An exciton moving across a magnetic field

An electron and a hole with mass ratio m_h/m_e = 3 have pseudomomentum K = 0.2 across a field B = 0.2, which puts their guiding centres K/B = 1 apart. In units with reduced mass and Coulomb coupling 1, their relative motion has H = ½(p + A)² + 0.00375(x − 1)² + 0.00375y² − 1/r, with A = (−0.05y, 0.05x, 0). Enclose E, the second level with even parity under z → −z, in the 3D continuum.

Bounds, including intermediate ones, are rounded outwards (lower ones down, upper ones up). Gaps and percentages come from the printed numbers.

Expanded, H = H₀ − 1/r with H₀ = ½p² + 0.005ρ² − 0.0075x + 0.05L_z + 0.00375, where ρ² = x² + y². Its normal modes have Ω⁴ − 0.025Ω² + 5.625e-5 = 0, or Ω = 0.05 and 0.15, and motion along z is free. So its spectrum in the sector starts at E₀ = 0.1.

Giving 0.34p² to the attraction puts its level n = 2 at −0.125/0.68. Then H₀ − 0.34p² has Ω⁴ − 0.0114Ω² + 4.900e-7 = 0, or Ω = 0.006569 and 0.1066; and a classical minimum of −0.009107, so it's at least 0.0474. Together, E ≥ −0.1365.

To prove E ≥ ε, show that H − ε has at most one negative eigenvalue. For a share t of the kinetic energy, write H − ε = [t(p² + λ²)/2 − 1/r] + W. The bracket is diagonal in the Sturmians, which are Coulomb functions with the common exponent λ and ⟨1/r⟩ = 1. Its entries are tλn − 1, with n = radial nodes + ℓ + 1, so only the first few are negative. If W ≥ 0, then W ≥ WP(PWP)⁻¹PW for any projector P (Aronszajn), and with P on a few Sturmians that leaves a finite matrix.

Now P takes all Sturmians with n ≤ N. The upper bound is Rayleigh–Ritz's in the same shells, with its own λ, and both are checked in interval arithmetic.
N | functions | λ | t | lower | upper | gap/binding | seconds, given λ
2 | 4 | 0.75 | 0.587 | −0.1048 | −0.0914 | 0.067 | 0.02
3 | 10 | 0.6 | 0.72 | −0.1029 | −0.0945 | 0.042 | 0.02
5 | 35 | 1 | 0.358 | −0.10020 | −0.09959 | 0.0031 | 0.04
7 | 84 | 1 | 0.35 | −0.099860 | −0.099831 | 1.5e-4 | 0.05
10 | 220 | 1 | 0.35 | −0.09984172 | −0.09984121 | 2.6e-6 | 0.2
14 | 560 | 1 | 0.35 | −0.0998413594 | −0.0998413573 | 1.1e-8 | 1
The binding energy obeys 0.1998413573 ≤ E₀ − E ≤ 0.1998413594, and relative gaps use its lower end. The earlier lower bound falls short of the best upper one by 18% (shared kinetic energy).

Keeping only the lowest angular momenta, at N = 7 and the same λ, with t searched afresh:
max ℓ | its weight in ψ at N = 14 (uncertified) | lower | upper
0 | 0.0270 | none found | −0.027
1 | 0.9538 | −0.1040 | −0.0967
2 | 0.0109 | −0.1015 | −0.0980
3 | 0.0079 | −0.099940 | −0.09971
4 | 2.1e-4 | −0.099900 | −0.099771

The best Ritz function's moments (uncertified) are ⟨1/r⟩ ≈ 0.327, ⟨x²⟩ ≈ 6.22, ⟨y²⟩ ≈ 5.58, ⟨z²⟩ ≈ 4.19, ⟨x⟩ ≈ 0.805 and ⟨L_z⟩ ≈ −0.983.

Other levels, bounded the same way:
sector | level | lower | upper | level − E ≥ | ≤
odd in z | 1 | −0.08270 | −0.08268 | 0.01714 | 0.01717
even in z | 1 | −0.48675 | −0.48673 | −0.38691 | −0.38688

Varying m_h/m_e, which leaves E₀ the same:
m_h/m_e | binding at least | at most
1.25 | 0.16686 | 0.16687
2 | 0.18438 | 0.18439
3 | 0.19984 | 0.19985
5 | 0.21601 | 0.21604